A static Holstein distortion of the t–J model on a chain with four-rings and eight sites per cell at n = 7/8

Spin-½ electrons move on an infinite one-dimensional lattice with sites A, B, C, D, E, F, G and L in each cell, and the operators c are projected so that no site is doubly occupied. Each cell's bonds, with the far end's cell offset in brackets, are of two types:
  α: A–C, A–G, B–C, B–G, E–G, F–G, E–C(1), F–C(1)
  β: A–D, B–D, E–L, F–L
Coordination numbers are 3 for A, B, E and F, 4 for C and G, and 2 for D and L.

  H = Σ_bonds [−t T_ij + J(S_i·S_j − (1/4) n_i n_j)],

with T_ij = Σ_σ (c†_iσ c_jσ + h.c.), n_i = n_i↑ + n_i↓ and S_i the spin at i. Here t = 1 and J = 0.5. There are n = 7/8 electrons per site, or 7 per cell, and e is the ground-state energy per site. A static distortion adds u n_i to H on A and B, and subtracts it on E and F, at an elastic cost Ku² per site, with |u| ≤ 4. For which K does the minimum of Φ = e(u) + Ku² provably lie at u ≠ 0, and where?

Bounds on e, Φ and |u| are rounded outwards (lower ones down, upper ones up), and the limits on K down. Gaps come from the printed numbers.

Lower bounds come from Anderson's argument. In a symmetry-averaged state equivalent terms have equal means, so one cell of H − μ Σ n_i has the same mean as any cluster operator h with the same total coefficient for each type of term. That mean is at least the lowest level of h over all particle numbers. The equivalent sites are A ~ B ~ E ~ F, C ~ G and D ~ L. At u ≠ 0 only the symmetries that keep the distortion count, so some types split. The coefficients are optimized on the sites A0 D0 E0 G0 L0, and then on A0 B0 C0 D0 E0 F0 G0 L0 A1 C1, there with T_ij and S_i·S_j allowed on further pairs, in 10 s a point. Sites are named by position, so B1 is site B of cell 1. Upper bounds are from matrix-product states of bond dimension up to 56. The gap between the two is given relative to the energy 0.4749 that the undistorted trial state gains over uncorrelated sites, filled at random. At u = 0 these have energy −0.1436.

At u = 0, with sites numbered from 1 as listed, the coefficients on five sites, at μ = 2.08, round to
  h = −8(T_14 + T_34)/2 − 4(T_12 + T_35)/2 + 4(S_1·S_4 + S_3·S_4)/2 + 2(S_1·S_2 + S_3·S_5)/2 − (n_1 n_4 + n_3 n_4)/2 − 0.5(n_1 n_2 + n_3 n_5)/2 − 8.32(n_1 + n_3)/2 − 4.16 n_4 − 4.16(n_2 + n_5)/2.
With 0, 1, 2, … electrons the lowest levels are about 0.00, −10.07, −16.24, −19.15, −20.943, −20.943. The proved minimum gives e ≥ [−20.9434 + 2.08 × 7]/8 ≥ −0.7980.

At u = 2, the coefficients on five sites, at μ = 2.77, round to
  h = −4 T_14 − 2 T_12 − 4 T_34 − 2 T_35 + 2 S_1·S_4 + S_1·S_2 + 2 S_3·S_4 + S_3·S_5 − 0.5 n_1 n_4 − 0.25 n_1 n_2 − 0.5 n_3 n_4 − 0.25 n_3 n_5 − 1.54 n_1 − 9.54 n_3 − 5.54 n_4 − 2.77 n_2 − 2.77 n_5.
The levels are about 0.00, −12.74, −20.19, −23.72, −26.468, −26.463. The proved minimum gives e ≥ [−26.4681 + 2.77 × 7]/8 ≥ −0.8848. A separate certificate, not shown, has less rounded coefficients, and its own minimum over all particle numbers gives −0.8845.

The table's other lower bounds, including all those on 10 sites, come from separate certificates that are not shown. Unless stated otherwise, what follows uses the better lower bound in each row.
u | lower bound, 5 sites | lower bound, 10 sites | upper bound | gap
0 | −0.7980 | −0.6351 | −0.6185 | 3.5%
0.25 | −0.7996 | −0.6377 | – | –
0.5 | −0.8045 | −0.6443 | −0.6288 | 3.3%
1 | −0.8228 | −0.6677 | −0.6568 | 2.3%
1.5 | −0.8503 | −0.7037 | −0.6975 | 1.3%
2 | −0.8845 | −0.7487 | −0.7435 | 1.1%
2.5 | −0.9240 | −0.7971 | −0.7924 | 0.99%
3 | −0.9673 | −0.8480 | −0.8435 | 0.95%
4 | −1.0626 | −0.9549 | – | –

The lattice distorts if some trial state has Φ below the lower bound at u = 0:
  u = 0.5: −0.6288 is too high
  u = 1: (−0.6351 + 0.6568)/1² proves it for K < 0.021
  u = 1.5: (−0.6351 + 0.6975)/1.5² proves it for K < 0.027
  u = 2: (−0.6351 + 0.7435)/2² proves it for K < 0.027
  u = 2.5: (−0.6351 + 0.7924)/2.5² proves it for K < 0.025
  u = 3: (−0.6351 + 0.8435)/3² proves it for K < 0.023
So u ≠ 0 for every K < 0.027. The bound from five sites would reach K < 0.005. If the trial energy at u = 0 were exact, the limit would be 0.041.

A symmetry reverses u, and e is concave in u since H is linear in it. So between grid points e lies above the chords of the lower bounds. At K = 0.022 the best trial state has Φ ≤ −0.7435 + 0.022 × 2² ≤ −0.6555.
range of u | slope of the chord | Φ is at least | verdict
0 to 0.25 | −0.0104 | −0.6364 | excluded
0.25 to 0.5 | −0.0264 | −0.6388 | excluded
0.5 to 1 | −0.0468 | −0.6457 | excluded
1 to 1.5 | −0.072 | −0.6542 | excluded
1.5 to 2 | −0.09 | −0.6607 | possible
2 to 2.5 | −0.0968 | −0.6616 | possible
2.5 to 3 | −0.1018 | −0.6596 | possible
3 to 4 | −0.1069 | −0.6500 | excluded
Solving for the crossings, and rounding outwards, leaves 1.55 ≤ |u| ≤ 2.79.

At K = 0.015, u = 3 gives Φ ≤ −0.7085, which leaves 2.71 ≤ |u| ≤ 4. At K = 0.04, u = 0.5 gives Φ ≤ −0.6188, which leaves |u| ≤ 1.39. At K = 0.1, u = 0 gives Φ ≤ −0.6185, which leaves |u| ≤ 0.52.